A donor at the edge of a square quantum well in a magnetic field

An electron between hard walls at z = 0 and 1 has H = ½(p + A)² − 1/r, with r measured from z = 0 on the axis, and A = 2.5(−y, x), in effective atomic units. In the continuum, enclose E, the lowest level with L_z = −1, measured from ½π² + 2.5.

Bounds are rounded outwards (lower ones down, upper ones up), with the costs Δ rounded down, and θ and the lowest K up. Percentages come from the printed bounds, and the one after “at most” is rounded up.

With ρ the distance in the plane, 1/r ≤ 1/ρ, and dropping the diamagnetic term gives the two-dimensional level n = 3/2, E ≥ −2/9 − 5, the last term being B(L_z − 1)/2.

Subband n is sin(nπz). The next six subbands, 2, 3, 4, 5, 6 and 7, cost 3, 8, 15, 24, 35 and 48 times ½π² more than the lowest, or at least Δ = 14.8, 39.4, 74, 118, 172 and 236. Hydrogen's ground state and the diamagnetic inequality give ⟨1/r⟩ ≤ √(2⟨K⟩) for the whole kinetic energy K. The ratio of that bound to K's excess over the threshold falls as K grows. So in the higher subbands it is greatest at their lowest K, about 22.3, where it's √44.6/14.8 ≤ θ = 0.46. So 0.54Δ is left after the attraction. Let V(ρ) be the elements of 1/r from the lowest subband, with V₁ the diagonal one. Keeping that subband alone, the planar well of depth V₁ bounds E from above. Completing a square with each higher subband's remaining cost gives the deeper well W = V₁ + ΣV²/(0.54Δ), which bounds it from below. The table shows three of the V. Its W sums five, unrounded, and charges the rest of the variance to the sixth Δ.
ρ | 1/ρ | V₁ | V to 2 | V to 3 | V to 4 | variance of 1/r | W | 3.06/ρ − 4.72 + 3.125ρ²
0.04 | 25.0 | 2.40 | 1.1 | 0.60 | 0.43 | 2.0 | 2.57 | 71.8
0.06 | 16.7 | 2.36 | 1.0 | 0.54 | 0.37 | 1.7 | 2.52 | 46.3
0.1 | 10.0 | 2.28 | 0.94 | 0.43 | 0.27 | 1.2 | 2.40 | 25.9
0.2 | 5.00 | 2.04 | 0.67 | 0.22 | 0.11 | 0.51 | 2.10 | 10.7
0.4 | 2.50 | 1.60 | 0.34 | 0.044 | 0.019 | 0.12 | 1.62 | 3.43
0.5 | 2.00 | 1.43 | 0.24 | 0.016 | 0.0099 | 0.059 | 1.44 | 2.18
0.8 | 1.25 | 1.06 | 0.10 | −0.0053 | 0.0037 | 0.010 | 1.06 | 1.11
1 | 1.00 | 0.889 | 0.061 | −0.0059 | 0.0026 | 0.0037 | 0.890 | 1.47
2 | 0.500 | 0.484 | 0.010 | −0.0018 | 6.6e-4 | 1.0e-4 | 0.484 | 9.31
The last column is proved to exceed W, so E ≥ −5 + 4.72 − 3.06²/(2·1.5²) ≥ −2.37. The mean squared separation along z is 1·(1/3 − 0.5/π²) ≈ 0.2827, so far out V₁ ≈ 1/ρ − 0.141/ρ³.

Fine staircases put V₁'s level between −1.09893 and −1.09839, so E ≤ −1.09839. All the V² add up to the variance of 1/r in the lowest subband, so W's sum can stop after a few terms, with the remainder charged to the next Δ:
terms | next Δ | lower | gap/binding | seconds
0 | 14.8 | −1.10353 | 0.47% | 0.4
1 | 39.4 | −1.10339 | 0.46% | 0.4
2 | 74 | −1.10338 | 0.45% | 0.4
3 | 118 | −1.10338 | 0.45% | 0.4
5 | 236 | −1.10338 | 0.45% | 0.4
So one subband misses at most 0.46% of the binding energy, which is taken at the upper bound. The staircases' own error is 11% of the last gap.

The one-subband state has ⟨ρ⟩ ≈ 0.809 and ⟨V₁⟩ ≈ 1.11, and ⟨V²⟩/Δ is 0.035/14.8 ≈ 0.0024 for 2, 0.0013/39.4 ≈ 3.3e-5 for 3, 3.4e-4/74 ≈ 4.6e-6 for 4, 6.4e-5/118 ≈ 5.4e-7 for 5 and 2.6e-5/172 ≈ 1.5e-7 for 6 (uncertified).

Scaling the whole geometry, with each E measured from its own subband:
width | θ | lower | upper | gap/binding
0.3 | 0.13 | −1.393160 | −1.392509 | 0.047%
0.6 | 0.27 | −1.26389 | −1.26254 | 0.11%
0.8 | 0.36 | −1.17998 | −1.17737 | 0.22%
1 | 0.46 | −1.10338 | −1.09839 | 0.45%
1.2 | 0.56 | −1.03573 | −1.02650 | 0.90%